50 spins with all-to-all anisotropic exchange: bounds from sums of squares

50 spins ½ in a fully symmetric state have antiferromagnetic couplings along x and ferromagnetic ones along y, in a field (0, 0, 50). On the 51 states of S = 25, with [S_x, S_y] = iS_z,
H = S_x² − S_y² − 50 S_z.
Bound the lowest eigenvalue E.

Bounds are rounded outwards (lower ones down, upper ones up). Gaps and percentages come from the printed numbers, unless stated otherwise.

A coherent state along the unit vector n has ⟨S_x²⟩ = 612.5 n_x² + 12.5, so ⟨H⟩ = 612.5 n_x² − 612.5 n_y² − 1250 n_z. At n = (0, 0, 1), E ≤ −1250.0. At the unrounded minimum the curvatures of ⟨H⟩/S are 1.000 and 99.00, so harmonic fluctuations would lower its −1250.00 by (√99.00 − √1.000)²/4, to −1270.03 (uncertified). With m the projection on the unrounded best n, the states m = 24 and 23 lie 50.0 and 100 above m = 25, and |⟨25|H|23⟩| ≈ 35.0. Mixing m ≥ 23 gives E ≤ −1261.03, m ≥ 21 gives E ≤ −1264.72, m ≥ 17 gives E ≤ −1266.73 and m ≥ 9 gives E ≤ −1266.97.

Berezin–Lieb. H is an integral over coherent-state projectors, which resolve the identity, of a function found by S_x → 26 n_x and S_x² → 26·26.5 n_x² − 13. So E is at least that function's minimum on the sphere. The function is 689 n_x² − 689 n_y² − 1300 n_z. Adding 689 (n² − 1) and completing squares, E ≥ −689 − 650²/689 ≥ −1302.3.

Real squares. Adding 1 times the Casimir S_x² + S_y² + S_z² = 650 gives H + 650 = 2 S_x² + S_z² − 50 S_z. Completing each square, E ≥ −650 − 25² ≥ −1275.0. Equality would need the sharp values S_x = 0 and S_z = 25, against ΔS_x ΔS_y ≥ |⟨S_z⟩|/2 = 12.5.

Complex squares are positive too, and bring in the commutators:
A = 2.045 S_x + 0.3 iS_y, A†A = 4.182025 S_x² + 0.09 S_y² − 0.6135 S_z,
B = 1.045 S_z − 24.85, B†B = 1.092025 S_z² − 51.9365 S_z + 617.5225.
With 1.045 times the Casimir,
H + 679.25 = 2.045 S_x² + 0.045 S_y² + 1.045 S_z² − 50 S_z = A†A/2.045 + B†B/1.045 + r S_y² − 24.85²/1.045,
where r = 0.045 − 0.3²/2.045 ≈ 0.00099 > 0. So E ≥ −679.25 − 24.85²/1.045 ≥ −1270.19.

Diagonalization gives E ≤ −1266.9785, which is about 17.0 below the best coherent state's −1250.00. Gaps are shares of that 17.0. The ground state's unrounded moments give ⟨A†A/2.045⟩ ≈ 0.82, ⟨B†B/1.045⟩ ≈ 2.3 and ⟨r S_y²⟩ ≈ 0.054. The harmonic estimate is too low by 18%. The best sums of squares of polynomials of degree d in the spin give these bounds, beside the (uncertified) moments of their dual solutions. Each row has its own certificate, which isn't printed, so d = 1 can beat the rounded squares above.
d | operators | E ≥ | gap | ⟨S_x²⟩ | ⟨S_y²⟩ | ⟨S_z²⟩ | ⟨S_z⟩ | time
1 | 4 | −1270.0992 | 18% | 1.74 | 81.38 | 566.88 | 23.81 | 20 ms
2 | 9 | −1266.9882 | 0.057% | 2.79 | 54.59 | 592.61 | 24.30 | 50 ms
3 | 16 | −1266.9786 | 0.00059% | 2.80 | 54.40 | 592.81 | 24.31 | 0.1 s
exact | – | −1266.9786 | – | 2.80 | 54.40 | 592.81 | 24.31 | –

For other spins, with the linear terms multiplied by S/25, the energy, that scale and each method's gap are below. The row S = 25 uses the figures above, and the others unrounded ones.
S | E ≤ | scale | Berezin–Lieb | real squares | d = 1 | d = 2
6 | −75.1 | 3.12 | 352% | 92% | 43% | 0.033%
25/2 | −320.1 | 7.61 | 257% | 64% | 27% | 0.049%
25 | −1266.9 | 17.0 | 208% | 47% | 18% | 0.057%
50 | −5036.9 | 36.9 | 177% | 35% | 13% | 0.056%
100 | −20078.8 | 78.8 | 157% | 27% | 9.4% | 0.064%